Weighted clusters for the transverse-field Ising model on the bilayer maple-leaf lattice, J = (1, 0.6, −0.2, −0.5), h = 0.4

Spins 1/2 with Pauli matrices X, Y, Z sit on the infinite bilayer maple-leaf lattice. Its 2D cell has twelve sites (A1 to A12), and A10(0,−1) is A10 shifted by (0,−1) cells. Each cell's 36 bonds form four symmetry classes:
class 1, J₁ = 1: A1–A2, A1–A4, A2–A4, A3–A5, A3–A10, A5–A10, A6–A9, A6–A12, A7–A8, A7–A11, A8–A11, A9–A12 (in a layer, making triangles)
class 2, J₂ = 0.6: A1–A10(0,−1), A2–A5(1,0), A3–A4, A6–A11, A7–A9(−1,0), A8–A12(0,1) (in a layer, making dimers)
class 3, J₃ = −0.2: A1–A3(0,−1), A1–A5(1,0), A2–A3, A2–A10(1,0), A4–A5, A4–A10(0,−1), A6–A7, A6–A8(0,−1), A7–A12(−1,0), A8–A9(−1,0), A9–A11, A11–A12(0,1) (in a layer, making hexagons)
class 4, J₄ = −0.5: A1–A12, A2–A9, A3–A11, A4–A6, A5–A7, A8–A10 (rungs, making dimers)
H = Σ J ZᵢZⱼ − h Σ Xᵢ counts each bond once, with h = 0.4. Bound the ground-state energy per site, e.

Bounds are rounded outwards (lower ones down, upper ones up), and a tiny safety margin can shift even round values. Gaps and percentages come from the printed numbers.

Let z₁, z₂, z₃, z₄ be the means of ⟨ZZ⟩ over each class and x that of ⟨X⟩ over the sites. Then e = z₁ + 0.3 z₂ − 0.2 z₃ − 0.25 z₄ − 0.4 x. A site's X term anticommutes with its half of its bonds, of norm 1.75. Their squares add, so e ≥ −√(0.4² + 1.75²) ≥ −1.7952.

Any state bounds e from above. These repeat a unit along the given cell vectors, perhaps with commuting or disjoint gates on top, so that interval arithmetic can evaluate them on the infinite lattice.
optimized unit | repeated by | e ≤
twelve unentangled spins | (1,0) (0,1) | −1.0047
twelve spins with 36 commuting gates exp(−iθSᶻSᶻ), one a bond, in local axes | (1,0) (0,1) | −1.0069
two 12-site clusters | (1,2) (1,0) | −1.0080
one 12-site cluster joined by three 4-site gates | (1,0) (0,1) | −1.0084

For Anderson's cluster bound, spread one cell's total couplings, 12 for z₁, 3.6 for z₂, −2.4 for z₃, −3 for z₄ and −4.8 for x, over the matching terms in a cluster, to make an operator W. Averaged over its symmetry copies, ⟨W⟩ = 12e in the ground state, so e ≥ λ/12 for its lowest eigenvalue λ. The weights can be tuned, and other terms added with weights that cancel over equivalent places, since neither changes that average. These are five of 36 clusters tried with tuned weights, each the best trade-off of bound and simplicity in its size range, except III, picked as a weaker contrast:
I, A1 with five of its six neighbours: A1, A2, A4, A10(0,−1), A3(0,−1), A12
II, a class-2 bond with six of its eight neighbours: A1, A10(0,−1), A4, A3(0,−1), A2, A5(0,−1), A12, A8(0,−1)
III, a square with four of its twelve neighbours: A1, A12, A8(0,−1), A10(0,−1), A4, A6, A3(0,−1), A11(0,−1)
IV, A1 with its six neighbours and four further sites: A1, A5(1,0), A2, A4, A10(0,−1), A3(0,−1), A12, A7(1,0), A9, A6, A8(0,−1)
V, a class-1 triangle with six of its nine neighbours and three further sites: A1, A2, A4, A3, A5(1,0), A10(0,−1), A6, A9, A12, A11, A7(1,0), A8(0,−1)

The table has certified lower bounds on e, with the number of free weights in brackets. The gap is from a row's best bound to the best trial state's energy, relative to that energy's magnitude, 1.0084.
cluster | sites | bonds by class | equal weights | tuned weights | added pair terms | added three-site terms | gap | seconds
I | 6 | 4+1+2+1 | −1.3492 | −1.0401 (9) | −1.0366 (20) | −1.0329 (38) | 2.4% | 0.4
II | 8 | 6+2+2+2 | −1.2115 | −1.0321 (6) | −1.0302 (15) | −1.0270 (26) | 1.8% | 1
III | 8 | 4+2+4+4 | −1.7737 | −1.7730 (2) | −1.7730 (4) | none free | 76% | 0.2
IV | 11 | 7+4+5+5 | −1.2246 | −1.0272 (27) | −1.0241 (124) | not run | 1.6% | 31
V | 12 | 6+6+6+6 | −1.0283 | −1.0251 (2) | −1.0248 (4) | not run | 1.6% | 4
On IV, tuned weights close 91% of the gap from −1.2246 and added pair terms 1.4%. The 6 sites of I beat the 8 of III by 0.7401.

Number the sites of V from 1 to 12. Each row's terms share its weight evenly.
for | terms | equal weight | mean in a ground state of that W | tuned weight
z₁ | 1–2, 1–3, 2–3, 7–8, 7–9, 8–9 | 12 | −0.331 | 12
z₂ | 1–6, 2–5, 3–4, 7–10, 8–11, 9–12 | 3.6 | −0.789 | 3.6
z₃ | 1–5, 2–4, 3–6, 7–12, 8–10, 9–11 | −2.4 | 0.459 | −2.4
z₄ | 1–9, 2–8, 3–7 | −1.5 | 0.847 | −2.8
z₄ | 4–10, 5–11, 6–12 | −1.5 | 0.822 | −0.2
x | 1, 2, 3, 7, 8, 9 | −2.4 | 0.365 | −3.9
x | 4, 5, 6, 10, 11, 12 | −2.4 | 0.434 | −0.9
Equal weights let x be 0.365 on site 1 but 0.434 on the equivalent site 4. Tuning gives these two terms the weights −0.65 and −0.15, and both means become 0.379 in a mixture of the tuned W's lowest states. With these rounded weights, interval Cholesky factorization proves W ≥ −12.3002, so e ≥ −1.0251.

The best lower bound is the table's entry for IV with added pair terms, whose certificate isn't printed. So −1.0241 ≤ e ≤ −1.0084, which is 0.0037 to 0.0194 below the unentangled state's −1.0047. Diagonalizing 12 sites with periods (1,0) (0,1) gives an uncertified −1.0126.
uncertified mean | optimum of cluster IV | best trial state | difference × coefficient in e
z₁ | −0.3289 | −0.3282 | 0.0007
z₂ | −0.8071 | −0.8997 | −0.0278
z₃ | 0.4588 | 0.3239 | 0.0270
z₄ | 0.8490 | 0.8972 | −0.0121
x | 0.3724 | 0.3030 | 0.0278
The last column adds up to 0.0156, which differs from cluster IV's gap of 0.0157 owing to rounding.

Retuning cluster IV, without added terms, at other values of h gives these bounds, beside some of its uncertified means:
h | e ≥ | x
0 | −0.9501 | 0.00
0.2 | −0.9679 | 0.19
0.6 | −1.1196 | 0.52
0.8 | −1.2330 | 0.61
1.2 | −1.5079 | 0.76
Used as a trial state at another h, the original ground state has energy e + (−x)(h − 0.4), which can't be below that row's bound. Since e ≤ −1.0084, h = 0.6 gives x ≤ (−1.1196 + 1.0084)/(−0.2) ≤ 0.556 and h = 0.2 gives x ≥ (−0.9679 + 1.0084)/0.2 ≥ 0.202.